Temple's bound with a proved gap for a 12-site piece of the triangular lattice in the Hubbard model

The sites, with one orbital each, lie on a triangular grid:

   1   2   3   4   5
 6   7   8       9  10
          11  12

The 18 nearest-neighbour bonds are 1–2–3–4–5, 6–7–8, 9–10, 11–12, 1–6, 1–7, 2–7, 2–8, 3–8, 4–9, 5–9, 5–10, 8–11 and 9–12. The Hamiltonian is H = −t Σ hᵢⱼ + U Σ nᵢ↑nᵢ↓, where hᵢⱼ = Σσ (c†ᵢσ cⱼσ + h.c.) hops along a bond. Here t = −1 and U = 3, so energies are in units of |t|.

With four electrons and total spin 0, this finite lattice model has 1,716 multiplets, with energies E₀ ≤ E₁ ≤ …. We bound E₀ from both sides, using only products of the Hamiltonian with vectors.

Bounds are rounded outwards: lower ones (including Temple's ρ) down, and upper ones (the mean energies) up. Differences and percentages come from the printed numbers.

Temple's inequality says that a state with mean energy m and variance σ² gives E₀ ≥ m − σ²/(ρ − m), provided that m < ρ ≤ E₁. It follows from ⟨(H − E₀)(H − ρ)⟩ ≥ 0. A Ritz value for E₁ is an upper bound, so it can't serve as ρ. But the repulsion is positive, so no level Eⱼ falls as U grows, and at U = 0 all are known. The one-electron levels are −2.2360, −1.8148, −1.6256, −1.3886, −0.7819, −0.7549, −0.2509, 0.1919, 1.1546, 1.4778, 2.7254 and 3.3031. Listing their occupations from the lowest up, the free singlets begin:

level | occupations | energy
E₀ | 22 | −8.1016
E₁ | 211 | −7.9124
E₂ | 202 | −7.7232
E₃ | 2101 | −7.6754
E₄ | 121 | −7.4912
E₅ | 2011 | −7.4862
E₆ | 112 | −7.3020
E₇ | 1201 | −7.2542

The free E₁ gives ρ = −7.913, but at U = 3 the best trial state has m = −7.436245, which is above it. So start from E₇ ≥ −7.255 and raise U in steps, with the start and the steps planned from the numerical low spectrum up to the final U. Eⱼ ≥ x means that at most j levels lie below x, so finding i of them in a window under x leaves at most j − i below the window, there and at all larger U. Residuals verify each value to 10⁻⁴ (0.04 s in all, without the planning).

U | known | eigenvalues found below that | conclusion
0.1 | E₇ ≥ −7.255 | −7.2611 | E₆ ≥ −7.262
0.5 | E₆ ≥ −7.262 | −7.2708, −7.3063 | E₄ ≥ −7.307
1.05 | E₄ ≥ −7.307 | −7.31195 | E₃ ≥ −7.313
1.3 | E₃ ≥ −7.313 | −7.3237 | E₂ ≥ −7.324
2.7 | E₂ ≥ −7.324 | −7.3326 | E₁ ≥ −7.333

So ρ = −7.333 is valid at U = 3, whereas such a chain from E₄ or E₆ is estimated to end near −7.53 or −7.41. The trial states are Lanczos vectors grown from the free ground singlet, which has Σ⟨nᵢ↑nᵢ↓⟩ = 0.0411 + 0.1321 + 0.0549 + 0.0363 + 0.0019 + 0.0082 + 0.0095 + 0.0759 + 0.0176 + 0.0021 + 0.0359 + 0.0181 = 0.4336, and so m ≈ −8.1016 + 3×0.4336. The tridiagonal matrix begins with −6.80, −0.30, 0.92, 3.99, 3.35 on its diagonal and 1.68, 3.34, 5.23, 5.33 beside it. Lehmann's bound is Temple's for the vector of the same Krylov space that makes it highest. Widths are shares of the 0.635 that m gains in all.

Lanczos steps | m ≥ E₀ | σ² | ρ − m | Temple | width | Lehmann | width
0 | −6.801 | 2.83 | −0.532 | no bound | – | no bound | –
1 | −7.210 | 0.623 | −0.123 | no bound | – | no bound | –
2 | −7.302 | 0.362 | −0.031 | no bound | – | no bound | –
3 | −7.35046 | 0.182 | 0.01746 | −17.8 | 1646% | −15.7 | 1315%
4 | −7.3763 | 0.1058 | 0.0433 | −9.82 | 385% | −8.83 | 229%
6 | −7.405 | 0.0557 | 0.072 | −8.18 | 122% | −7.72 | 50%
8 | −7.420 | 0.0326 | 0.087 | −7.80 | 60% | −7.54 | 19%
10 | −7.4308 | 0.0161 | 0.0978 | −7.60 | 27% | −7.480 | 7.7%
12 | −7.4346 | 0.00492 | 0.1016 | −7.484 | 7.8% | −7.453 | 2.9%
15 | −7.4360 | 0.000573 | 0.1030 | −7.4416 | 0.88% | −7.4388 | 0.44%
20 | −7.436226 | 0.000049 | 0.103226 | −7.43671 | 0.076% | −7.43641 | 0.029%
25 | −7.436245 | 0.0000066 | 0.103245 | −7.436309 | 0.010% | −7.436264 | 0.0030%

Taking E₀ ≈ −7.436245, after 10 steps the upper bound is off by 0.0054 and Temple's by 0.16. The inequality allows the admixed states to sit at ρ, 0.103 above E₀, while their typical excitation energy σ²/(m − E₀) is 0.0161/0.0054 ≈ 3.0. The numerical E₁ ≈ −7.298 in place of ρ would narrow Temple's last bracket by a factor of 1.34. Temple's last bound is −7.436309, and Lehmann's best gives −7.436264 ≤ E₀ ≤ −7.436245. This singlet is nondegenerate, with the next at least 0.103245 higher.